A donor in a flat parabolic dot

The confinement has ω_x = 0.25 and ω_y = 0.5. In effective atomic units and without spin, H = ½p² + 0.03125x² + 0.125y² − 1/r. Enclose E, the lowest level with odd parity under x → −x and odd parity under y → −y, in the 2D continuum.

Bounds, including intermediate ones, are rounded outwards (lower ones down, upper ones up), and each ε up to which W ≥ 0 is proved is rounded down. Gaps and percentages come from the printed numbers.

Expanded, H = H₀ − 1/r with H₀ = ½p² + 0.03125x² + 0.125y². Its normal modes have Ω = 0.25 along x, with one quantum of 0.25 for the odd parity; Ω = 0.5 along y, with one quantum of 0.5 for the odd parity. So its spectrum in the sector starts at E₀ = 1.125.

Dropping the harmonic terms leaves the Coulomb level n = 5/2, so E ≥ −2/25. Giving 0.165p² to the attraction puts its level n = 5/2 at −0.08/0.33. Then H₀ − 0.165p² starts at 1.125·√0.67 ≥ 0.9208. Together, E ≥ 0.6783. From above, the trial function r² e^(−λr) with n, abs(m) = 5/2, 2 has ⟨H⟩ = 0.5λ² − 0.4λ + 0.8203125/λ², and λ = 1.2 gives E ≤ 0.8097.

To prove E ≥ ε, show that H − ε has no negative eigenvalue. For a share t of the kinetic energy, write H − ε = [t(p² + λ²)/2 − 1/r] + W. The bracket is diagonal in the Sturmians, which are Coulomb functions with the common exponent λ and ⟨1/r⟩ = 1. Its entries are tλn − 1, with n = radial nodes + |m| + ½, so only the first few are negative. If W ≥ 0, then W ≥ WP(PWP)⁻¹PW for any projector P (Aronszajn), and with P on a few Sturmians that leaves a finite matrix. For one function φ, with w = ⟨s, Wφ⟩ on each Sturmian s, the determinant changes sign, so that one negative eigenvalue is lifted, if ⟨φ, Wφ⟩ + Σw²/(tλn − 1) < 0. Sturmians left out of a table have w = 0.

Take t = 0.2453, λ = 1.5 and ε = 0.7006. Then H₀ − 0.12265p² starts at 1.125·√0.7547 ≥ 0.97732. That is at least ε + tλ²/2 = 0.9765625, so W ≥ 0. For the single Sturmian φ with n, abs(m) = 5/2, 2,
  Wφ = [2.830125/r − 1.8256 + 0.03125x² + 0.125y²]φ.
The table has each operator's element between s and φ at λ = 1. By scaling, w is their sum with the weights −1.8256/1.5 ≈ −1.21707, 0.03125/1.5³ ≈ 0.00925926 and 0.125/1.5³ ≈ 0.0370370, plus 2.830125 for s = φ.
s (n, abs(m)) | overlap | x² | y² | w | tλn − 1 | w²/(tλn − 1)
5/2, 2 | 5/2 | 105/8 | 105/8 | 0.39509 | −0.080125 | −1.9482
7/2, 2 | −√5/2 | −63√5/8 | −63√5/8 | 0.54549 | 0.287825 | 1.0338
9/2, 2 | 0 | 21√15/8 | 21√15/8 | 0.47067 | 0.655775 | 0.33781
9/2, 4 | 0 | 9√105/8 | −9√105/8 | −0.32022 | 0.655775 | 0.15637
11/2, 2 | 0 | −3√35/8 | −3√35/8 | −0.10271 | 1.023725 | 0.010305
11/2, 4 | 0 | −3√105/8 | 3√105/8 | 0.10674 | 1.023725 | 0.011129
The last column and ⟨φ, Wφ⟩ = 0.39509 add up to −0.0037 < 0. That lifts the bracket's only negative entry, so E ≥ 0.7006.

Now P takes all Sturmians with n ≤ N. The upper bound is Rayleigh–Ritz's in the same shells, with its own λ, and both are checked in interval arithmetic.
N | functions | λ | t | lower | upper | gap/binding | seconds, given λ
5/2 | 1 | 1.4 | 0.267 | 0.701 | 0.81 | 0.26 | 0.01
7/2 | 2 | 1.9 | 0.1757 | 0.7040 | 0.757 | 0.13 | 0.01
9/2 | 4 | 1.5 | 0.2422 | 0.7068 | 0.719 | 0.029 | 0.01
13/2 | 9 | 1.5 | 0.2418 | 0.70752 | 0.7091 | 0.0038 | 0.02
17/2 | 16 | 2 | 0.1612 | 0.707707 | 0.70791 | 4.9e-4 | 0.02
23/2 | 30 | 2.5 | 0.1126 | 0.7077926 | 0.7078018 | 2.2e-5 | 0.03
31/2 | 56 | 3 | 0.082 | 0.707800508 | 0.707800559 | 1.2e-7 | 0.01
The binding energy obeys 0.417199441 ≤ E₀ − E ≤ 0.417199492, and relative gaps use its lower end. The earlier lower bounds fall short of the best upper one by 189% (free atom), 7.1% (shared kinetic energy) and 1.7% (one-function projection).

Keeping only the lowest angular momenta, at N = 23/2 and the same λ, with t searched afresh:
max abs(m) | its weight in ψ at N = 31/2 (uncertified) | lower | upper
2 | 0.9574 | 0.7041 | 0.744
4 | 0.0411 | 0.70766 | 0.7100
6 | 0.0014 | 0.707772 | 0.70791
8 | 4.5e-5 | 0.707787 | 0.7078060

At N = 23/2 and λ = 2.5, a small t leaves more Sturmians with tλn < 1, and a large t makes W ≥ 0 fail sooner:
t | 1/(tλ) | W ≥ 0 is proved up to ε = | lower
0.01 | 40.0 | 1.0881 | none found
0.03 | 13.3 | 1.0142 | none found
0.06 | 6.67 | 0.9032 | 0.707763
0.1126 | 3.55 | 0.7078 | 0.7077926
0.22 | 1.82 | 0.3060 | 0.305

The best Ritz function's moments (uncertified), with the first trial's in brackets, are ⟨1/r⟩ ≈ 0.449 (0.480), ⟨x²⟩ ≈ 4.34 (3.65) and ⟨y²⟩ ≈ 2.65 (3.65).

Other levels, bounded the same way:
sector | level | lower | upper | level − E ≥ | ≤
even in x, even in y | 1 | −1.97169 | −1.97168 | −2.67950 | −2.67948
odd in x, even in y | 1 | 0.05799 | 0.05800 | −0.64982 | −0.64980
even in x, odd in y | 1 | 0.21908 | 0.21910 | −0.48873 | −0.48870

Varying a factor on the confining frequencies:
factor | E₀ | binding at least | at most
0.3 | 0.3375 | 0.24376 | 0.24377
0.7 | 0.7875 | 0.35429 | 0.35431
1 | 1.125 | 0.41719 | 0.41720
1.4 | 1.575 | 0.48791 | 0.48793